Quenched free energy of a disordered three-state Potts chain in fields

Each site of an infinite chain has one of three colours. A step adds a site, with weight u, v or w for its colour, times x if it repeats the last one. Steps are independently of type A with (u, v) = (1, 5) or B with (u, v) = (5, 1), equally likely, and x = 2 and w = 1 throughout. Bound γ = lim ⟨ln Z⟩/N = −βf per step.

Bounds are rounded outwards (lower ones down, upper ones up), as are the least and greatest ratios below. Gaps come from the printed numbers.

The state is the last colour. From the old state (row) to the new (column), the transfer matrices are A = [2 5 1; 1 10 1; 1 5 2] and B = [10 1 1; 5 2 1; 5 1 2].

By Jensen, averaging Z itself bounds γ from above: (1/2)A + (1/2)B = [6 3 1; 3 6 1; 3 3 2] has the characteristic polynomial λ³ − 14λ² + 45λ − 36 and top eigenvalue (11 + √73)/2 ≈ 9.7720, so γ ≤ 2.2796. Multiplying each type's matrix by some c > 0 only adds ⟨ln c⟩ to γ, but can improve this annealed bound (Morita). Here that gains nothing. Such weights on runs of 2, 3 and 4 steps give 2.27210, 2.271850 and 2.2718399. From below, ln Z is convex in the entries' logarithms, so each entry may be replaced by its geometric mean: [4.4721 2.2361 1; 2.2361 4.4721 1; 2.2361 2.2361 2] has eigenvalue 7.5186, and γ ≥ 2.0173.

End the product of matrices with the column e = (1, 1, 1), which doesn't change γ. A step M after the k steps W multiplies Z by a weighted mean of the ratios of WMe's components to We's, whatever came earlier. So the mean logarithms of the least and greatest ratio bound γ.
k = 0: Ae = (8, 12, 8): 8 to 12; Be = (12, 8, 8): 8 to 12. So ln 8 ≤ γ ≤ ln 12, or 2.079 ≤ γ ≤ 2.485.
k = 1: AAe = (84, 136, 84): 21/2 to 34/3; ABe = (72, 100, 68): 25/3 to 9; BAe = (100, 72, 68): 25/3 to 9; BBe = (136, 84, 84): 21/2 to 34/3. So (1/2) ln(21/2) + (1/2) ln(25/3) ≤ γ ≤ (1/2) ln(34/3) + (1/2) ln 9, or 2.235 ≤ γ ≤ 2.313.
k = 2: AAAe = (932, 1528, 932): 233/21 to 191/17; AABe = (712, 1140, 708): 285/34 to 178/21; ABAe = (628, 888, 596): 157/18 to 222/25; ABBe = (776, 1060, 724): 53/5 to 97/9; BAAe = (1060, 776, 724): 53/5 to 97/9; BABe = (888, 628, 596): 157/18 to 222/25; BBAe = (1140, 712, 708): 285/34 to 178/21; BBBe = (1528, 932, 932): 233/21 to 191/17. So 2.264 ≤ γ ≤ 2.280.
k = 3: AAAAe = (10436, 17144, 10436): 11.197 to 11.220; AAABe = (7832, 12820, 7828): 8.390 to 8.404; AABAe = (6292, 10104, 6260): 8.837 to 842/95; AABBe = (7576, 12100, 7524): 605/57 to 947/89; ABAAe = (6724, 9544, 6388): 10.707 to 10.748; ABABe = (5512, 7764, 5220): 647/74 to 8.778; ABBAe = (6548, 8968, 6116): 8.438 to 8.461; ABBBe = (8648, 11780, 8052): 589/53 to 1081/97; BAAAe = (11780, 8648, 8052): 589/53 to 1081/97; BAABe = (8968, 6548, 6116): 8.438 to 8.461; BABAe = (7764, 5512, 5220): 647/74 to 8.778; BABBe = (9544, 6724, 6388): 10.707 to 10.748; BBAAe = (12100, 7576, 7524): 605/57 to 947/89; BBABe = (10104, 6292, 6260): 8.837 to 842/95; BBBAe = (12820, 7832, 7828): 8.390 to 8.404; BBBBe = (17144, 10436, 10436): 11.197 to 11.220. The unrounded ratios give 2.2704 ≤ γ ≤ 2.2733.

Gaps are relative to the plain annealed bound's excess over the last row's midpoint, 0.0078.
k | sequences | γ ≥ | γ ≤ | gap | time
3 | 16 | 2.2704 | 2.2733 | 37% | <0.01 s
4 | 32 | 2.27158 | 2.27211 | 6.8% | <0.01 s
5 | 64 | 2.271790 | 2.271890 | 1.3% | <0.01 s
6 | 128 | 2.271830 | 2.271850 | 0.26% | <0.01 s
7 | 256 | 2.2718376 | 2.2718413 | 0.047% | <0.01 s
8 | 512 | 2.27183914 | 2.27183983 | 0.0088% | <0.01 s

The periodic chain AB = [50 13 9; 65 22 13; 45 13 10] grows at 2.1709 per step, below γ. Long pure stretches, with eigenvalues (13 + √89)/2 and (13 + √89)/2, give 2.4174, above γ.